A quantum dot of six unit cubes in two layers

Layer 1:
A B
C ·

Layer 2:
· D
E F

Layers are stacked along z, with x to the right and y up the page. Bound the lowest eigenvalue λ of the continuum −∇² in the union of A to F, with ψ = 0 on its surface. Where is the coarse lower bound's slack?

Bounds are rounded outwards (lower ones down, upper ones up). Gaps come from the printed bounds.

Enlarging the dot lowers λ, so the enclosing 2×2×2 box gives λ ≥ π²(1/4 + 1/4 + 1/4) ≥ 7.402. The ball of the same volume 6, with a radius just under 1.1273, lies lower too (Faber–Krahn), so λ ≥ π²/1.1273² ≥ 7.766. Along a wall-to-wall chord of length ℓ, the kinetic energy is at least π²/ℓ² per unit probability. Summed over the axis-parallel chords through a point, 1/ℓ² is 1/4 + 1/4 + 1 = 3/2 in A, B, C, D, E and F. So λ ≥ 3π²/2 ≥ 14.80.

A plane section, which costs at least its own lowest level (certified separately), can replace two of the chords. Each cube then pays for its section and for the chord normal to it.

normal | sections and their lower bounds | a cheapest cube | λ ≥
x | ACE, BDF 9.58 | A: 9.58 + π²/4 | 12.04
y | ABD, CEF 9.58 | A: 9.58 + π²/4 | 12.04
z | ABC, DEF 9.58 | B: 9.58 + π²/4 | 12.04

The inscribed 2×1×1 box AB gives λ ≤ 9π²/4 ≤ 22.21. A better trial state mixes the normalized ground states of four boxes, each extended by zero: u₁ on AB (2×1×1, level 22.21), u₂ on AC (1×2×1, level 22.21), u₃ on BD (1×1×2, level 22.21) and u₄ on CE (1×1×2, level 22.21). Where they overlap, (∫uᵢuⱼ, ∫∇uᵢ·∇uⱼ) is (0.360, 5.34) for u₁u₂, u₁u₃ and u₂u₄. These are rounded to the safe side, and ψ = 5u₁ + 5u₂ + 3u₃ + 3u₄ has ∫ψ² ≥ 107.6 and ∫|∇ψ|² ≤ 2097.68, so λ ≤ 19.50.

Hersch's method gives each shared face its own number p, and adds p∫ψ² over that face to the energy on one side and −p∫ψ² on the other, which changes nothing in total. Each cube then separates into intervals with these Robin coefficients at their ends (∞ at walls), and λ is at least the lowest cube's level. The table gives each interval's two coefficients and its ground state, with rounded constants and coordinates measured within the cube, and adds up the exact levels, each rounded down.

cube | x ends: ground state | y | z | level ≥
A | (∞, 0): sin(πx/2) | (0, ∞): cos(πy/2) | (∞, ∞): sin(πz) | 2.46 + 2.46 + 9.86 = 14.78
B | (0, ∞): cos(πx/2) | (∞, ∞): sin(πy) | (∞, 0): sin(πz/2) | 2.46 + 9.86 + 2.46 = 14.78
C | (∞, ∞): sin(πx) | (∞, 0): sin(πy/2) | (∞, 0): sin(πz/2) | 9.86 + 2.46 + 2.46 = 14.78
D | (∞, ∞): sin(πx) | (0, ∞): cos(πy/2) | (0, ∞): cos(πz/2) | 9.86 + 2.46 + 2.46 = 14.78
E | (∞, 0): sin(πx/2) | (∞, ∞): sin(πy) | (0, ∞): cos(πz/2) | 2.46 + 9.86 + 2.46 = 14.78
F | (0, ∞): cos(πx/2) | (∞, 0): sin(πy/2) | (∞, ∞): sin(πz) | 2.46 + 2.46 + 9.86 = 14.78

Hence λ ≥ 14.78, set by every cube, which beats the planes' 12.04. Subdividing tightens this. Each row below uses the optimal p on its grid for the lower bound, and Rayleigh–Ritz with piecewise triquadratic functions for the upper one. Graded parts grow as 1:3:5 from both ends.

parts per side | numbers p | functions | lower | upper | gap/upper | time
1 | 6 | 12 | 14.80 | 17.66 | 16% | 10 ms
2 equal | 96 | 216 | 15.62 | 17.32 | 9.8% | 30 ms
4 equal | 960 | 2352 | 16.43 | 17.17 | 4.3% | 0.2 s
4 graded | 960 | 2352 | 16.62 | 17.14 | 3.0% | 0.2 s
6 graded | 3456 | 8712 | 16.85 | 17.11 | 1.5% | 1.0 s

With undivided cubes, the best p makes all 6 levels equal, and their Lagrange multipliers act as probabilities. On the best trial state the 6 inequalities have a total slack of 17.11 − 14.80 ≈ 2.3. The shares, uncertified, are:

cube | multiplier | trial probability | slack
A, B, C, D, E, F (each) | 16.7% | 16.7% | 16.7%
sum as rounded | 100.2% | 100.2% | 100.2%